A sum of squares for two coupled anharmonic coordinates

(a) A particle in two dimensions has H = −∇² + V with V = 4x²y² + 2y⁴ + x²/4 (ħ²/2m = 1). E₀ is its lowest energy. Enclose E₀ between a sum of squares and a Gaussian.
(b) As in (a), with V = 4x²y² + 2y⁴ + x².
(c) As in (a), with V = 4x²y² + 2y⁴ + 9x².

Bounds are rounded outwards (lower ones down, upper ones up). Gaps and percentages come from the rounded numbers as printed.

(a) For any real vector field W, H = ΣAᵢ†Aᵢ + U with Aᵢ = ∂ᵢ + Wᵢ and U = V + div W − |W|². So E₀ ≥ min U.

W = (x/2, y/2) has div W = 1 and |W|² = x²/4 + y²/4, so
  U = 4x²y² + 2y⁴ − y²/4 + 1
    = 2(y² − 1/16)² + 4x²y² + 127/128
and E₀ ≥ 127/128 > 0.99.

W = (x/2, y) has div W = 3/2 and |W|² = x²/4 + y², so
  U = 4x²y² + 2y⁴ − y² + 3/2
    = 2(y² − 1/4)² + 4x²y² + 11/8
and E₀ ≥ 11/8 > 1.37.

Upper bound. Let ψ² be Gaussian with variances (α, β) and mean 0, so that its kinetic energy is 1/(4α) + 1/(4β). Here ⟨V⟩ = 4αβ + 6β² + α/4. With α = 1/2 and β = 1/4, E₀ ≤ (1/2 + 1) + (1/2 + 3/8 + 1/8) = 5/2 = 2.5.

So 1.37 ≤ E₀ ≤ 2.50, a gap of 46% of the zero-point energy. Numerically (uncertified) E₀ ≈ 2.432. On the same scale the lower bounds 0.99 and 1.37 miss it by 59% and 44%, and the upper by 2.8%.

(b) W = (x, y) has div W = 2 and |W|² = x² + y², so
  U = 4x²y² + 2y⁴ − y² + 2
    = 2(y² − 1/4)² + 4x²y² + 15/8
and E₀ ≥ 15/8 = 1.875.

Upper bound. Here ⟨V⟩ = 4αβ + 6β² + α. With α = 1/3 and β = 1/4, E₀ ≤ (3/4 + 1) + (1/3 + 3/8 + 1/3) = 67/24 < 2.792.

So 1.875 ≤ E₀ ≤ 2.792, a gap of 33% of the zero-point energy. Numerically (uncertified) E₀ ≈ 2.7473. On the same scale the lower bound misses it by 32%, and the upper by 1.6%.

(c) W = (3x/2, 3y/2) has div W = 3 and |W|² = 9x²/4 + 9y²/4, so
  U = 4x²y² + 2y⁴ + 27x²/4 − 9y²/4 + 3
    = 2(y² − 9/16)² + 4x²y² + 27x²/4 + 303/128
and E₀ ≥ 303/128 > 2.367.

W = (3x, 4y/3) has div W = 13/3 and |W|² = 9x² + 16y²/9, so
  U = 4x²y² + 2y⁴ − 16y²/9 + 13/3
    = 2(y² − 4/9)² + 4x²y² + 319/81
and E₀ ≥ 319/81 > 3.938.

Upper bound. Here ⟨V⟩ = 4αβ + 6β² + 9α. With α = 1/6 and β = 1/4, E₀ ≤ (3/2 + 1) + (1/6 + 3/8 + 3/2) = 109/24 < 4.542.

So 3.938 ≤ E₀ ≤ 4.542, a gap of 13% of the zero-point energy. Numerically (uncertified) E₀ ≈ 4.5110. On the same scale the lower bounds 2.367 and 3.938 miss it by 48% and 13%, and the upper by 0.69%.